The first gap of the optical superlattice −0.4 cos 2x + 1.5 cos 4x − cos 6x + 1.5 cos 8x

An atom on the infinite line has H = −d²/dx² + V with V = −0.4 cos 2x + 1.5 cos 4x − cos 6x + 1.5 cos 8x, of period π, in recoil units. Bound the gap between bands 1 and 2.

Bounds are rounded outwards (lower ones down, upper ones up). Percentages, and bounds on the gap for this V, come from the printed numbers.

V is even, so by Floquet theory gap n lies between the levels aₙ and bₙ that grow out of cos nx and sin nx. Here they are a₁ and b₁, of antiperiod π. Subdividing the period proves V ≥ v = −2.4, against −4.4 from the amplitudes alone.

a₁ is the lowest level among cos x, cos 3x, cos 5x, …, where
V cos x = −0.2 cos x + 0.55 cos 3x + 0.25 cos 5x + 0.25 cos 7x + 0.75 cos 9x
V cos 3x = 0.55 cos x − 0.5 cos 3x + 0.55 cos 5x + 0.75 cos 7x − 0.5 cos 9x + 0.75 cos 11x
V cos 5x = 0.25 cos x + 0.55 cos 3x − 0.2 cos 7x + 0.75 cos 9x − 0.5 cos 11x + 0.75 cos 13x
V cos 7x = 0.25 cos x + 0.75 cos 3x − 0.2 cos 5x − 0.2 cos 9x + 0.75 cos 11x − 0.5 cos 13x + 0.75 cos 15x
Twice the mean of f(H − E)g, for f and g up to cos 7x, is the matrix

  [0.8 − E, 0.55, 0.25, 0.25]
  [0.55, 8.5 − E, 0.55, 0.75]
  [0.25, 0.55, 25 − E, −0.2]
  [0.25, 0.75, −0.2, 49 − E]

At E = 0.759 its pivots in Gaussian elimination (exact in sign) are 0.0410, 0.363, 1.06 and −422. As one is negative, min–max gives a₁ < 0.759. On the omitted waves H − E ≥ q² + v − E, where q ≥ 9 is the wave number. So the Schur complement is at least the matrix minus Σ uuᵀ/(q² + v − E), with u each wave's column of couplings. For the lower bound take E = 0.75:

omitted | u | denominator
cos 9x | (0.75, −0.5, 0.75, −0.2) | 81 − 2.4 − 0.75 = 77.85
cos 11x | (0, 0.75, −0.5, 0.75) | 121 − 2.4 − 0.75 = 117.85
cos 13x | (0, 0, 0.75, −0.5) | 169 − 2.4 − 0.75 = 165.85
cos 15x | (0, 0, 0, 0.75) | 225 − 2.4 − 0.75 = 221.85

The entries that change are
(1, 1): 0.05 − 0.5625/77.85 ≈ 0.0427746
(1, 2): 0.55 + 0.375/77.85 ≈ 0.5548170
(1, 3): 0.25 − 0.5625/77.85 ≈ 0.2427746
(1, 4): 0.25 + 0.15/77.85 ≈ 0.2519268
(2, 2): 7.75 − 0.25/77.85 − 0.5625/117.85 ≈ 7.7420157
(2, 3): 0.55 + 0.375/77.85 + 0.375/117.85 ≈ 0.5579990
(2, 4): 0.75 − 0.1/77.85 − 0.5625/117.85 ≈ 0.7439425
(3, 3): 24.25 − 0.5625/77.85 − 0.25/117.85 − 0.5625/165.85 ≈ 24.2372616
(3, 4): −0.2 + 0.15/77.85 + 0.375/117.85 + 0.375/165.85 ≈ −0.1926301
(4, 4): 48.25 − 0.04/77.85 − 0.5625/117.85 − 0.25/165.85 − 0.5625/221.85 ≈ 48.2406703

The pivots become 0.0428, 0.546, 10.6 and 17.5. As none is negative, a₁ ≥ 0.75.

b₁ is the lowest level among sin x, sin 3x, sin 5x, …, where
V sin x = 0.2 sin x − 0.95 sin 3x + 1.25 sin 5x − 1.25 sin 7x + 0.75 sin 9x
V sin 3x = −0.95 sin x + 0.5 sin 3x − 0.95 sin 5x + 0.75 sin 7x − 0.5 sin 9x + 0.75 sin 11x
V sin 5x = 1.25 sin x − 0.95 sin 3x − 0.2 sin 7x + 0.75 sin 9x − 0.5 sin 11x + 0.75 sin 13x
V sin 7x = −1.25 sin x + 0.75 sin 3x − 0.2 sin 5x − 0.2 sin 9x + 0.75 sin 11x − 0.5 sin 13x + 0.75 sin 15x
Up to sin 7x the matrix is

  [1.2 − E, −0.95, 1.25, −1.25]
  [−0.95, 9.5 − E, −0.95, 0.75]
  [1.25, −0.95, 25 − E, −0.2]
  [−1.25, 0.75, −0.2, 49 − E]

At E = 1.011 its pivots are 0.189, 3.71, 8.06 and −0.319. As one is negative, b₁ < 1.011. For the lower bound take E = 1.005:

omitted | u | denominator
sin 9x | (0.75, −0.5, 0.75, −0.2) | 81 − 2.4 − 1.005 = 77.595
sin 11x | (0, 0.75, −0.5, 0.75) | 121 − 2.4 − 1.005 = 117.595
sin 13x | (0, 0, 0.75, −0.5) | 169 − 2.4 − 1.005 = 165.595
sin 15x | (0, 0, 0, 0.75) | 225 − 2.4 − 1.005 = 221.595

The entries that change are
(1, 1): 0.195 − 0.5625/77.595 ≈ 0.187751
(1, 2): −0.95 + 0.375/77.595 ≈ −0.945167
(1, 3): 1.25 − 0.5625/77.595 ≈ 1.242751
(1, 4): −1.25 + 0.15/77.595 ≈ −1.248067
(2, 2): 8.495 − 0.25/77.595 − 0.5625/117.595 ≈ 8.486995
(2, 3): −0.95 + 0.375/77.595 + 0.375/117.595 ≈ −0.941978
(2, 4): 0.75 − 0.1/77.595 − 0.5625/117.595 ≈ 0.743928
(3, 3): 23.995 − 0.5625/77.595 − 0.25/117.595 − 0.5625/165.595 ≈ 23.982228
(3, 4): −0.2 + 0.15/77.595 + 0.375/117.595 + 0.375/165.595 ≈ −0.192613
(4, 4): 47.995 − 0.04/77.595 − 0.5625/117.595 − 0.25/165.595 − 0.5625/221.595 ≈ 47.985653

The pivots become 0.188, 3.73, 8.18 and 0.322. As none is negative, b₁ ≥ 1.005.

So 0.246 ≤ b₁ − a₁ ≤ 0.261. With other numbers of waves in each sector:

waves | a₁ | b₁ | uncertainty/gap | time
1 | [0.736, 0.801] | [0.92, 1.21] | 139% | 3 ms
2 | [0.750, 0.761] | [0.996, 1.093] | 42% | 2 ms
3 | [0.7504, 0.7591] | [1.003, 1.039] | 18% | 7 ms
4 | [0.7504, 0.7583] | [1.0051, 1.0109] | 5.4% | 6 ms
5 | [0.750709, 0.750732] | [1.00534, 1.00549] | 0.068% | 2 ms
6 | [0.7507102, 0.7507113] | [1.005347, 1.005367] | 0.0083% | 8 ms
7 | [0.75071027, 0.75071049] | [1.0053474, 1.0053496] | 0.00095% | 17 ms

The gap therefore lies in [0.25463691, 0.25463933]. Against b₁ ≈ 1.005347 (from a more precise calculation), the upper bound from four waves, 1.010817, is 0.005470 too high and the lower one, 1.005187, is 0.000160 too low. Using the smallest denominator throughout would leave it 0.000240 too low. Aronszajn's projection of V − v on the same waves leaves it 0.000139 too low.

A band's Wannier function is centred on x = 0 if its two edges have the same parity, and on π/2 otherwise (Kohn, Zak). Certified with up to 24 waves, and rounded outwards:

band | bottom | top | centre
1 | a₀ ≥ −0.11 | a₁ ≤ 0.76 | 0
2 | b₁ ≥ 1.00 | b₂ ≤ 3.24 | 0
3 | a₂ ≥ 4.63 | a₃ ≤ 8.50 | 0

Changing one amplitude:

amplitude of cos 8x | a₁ − b₁
−1.5 | [−0.296, −0.295]
0 | [−0.276, −0.275]
0.75 | [−0.266, −0.265]
1.5 | [−0.255, −0.254]
3 | [−0.234, −0.233]
4.5 | [−0.212, −0.211]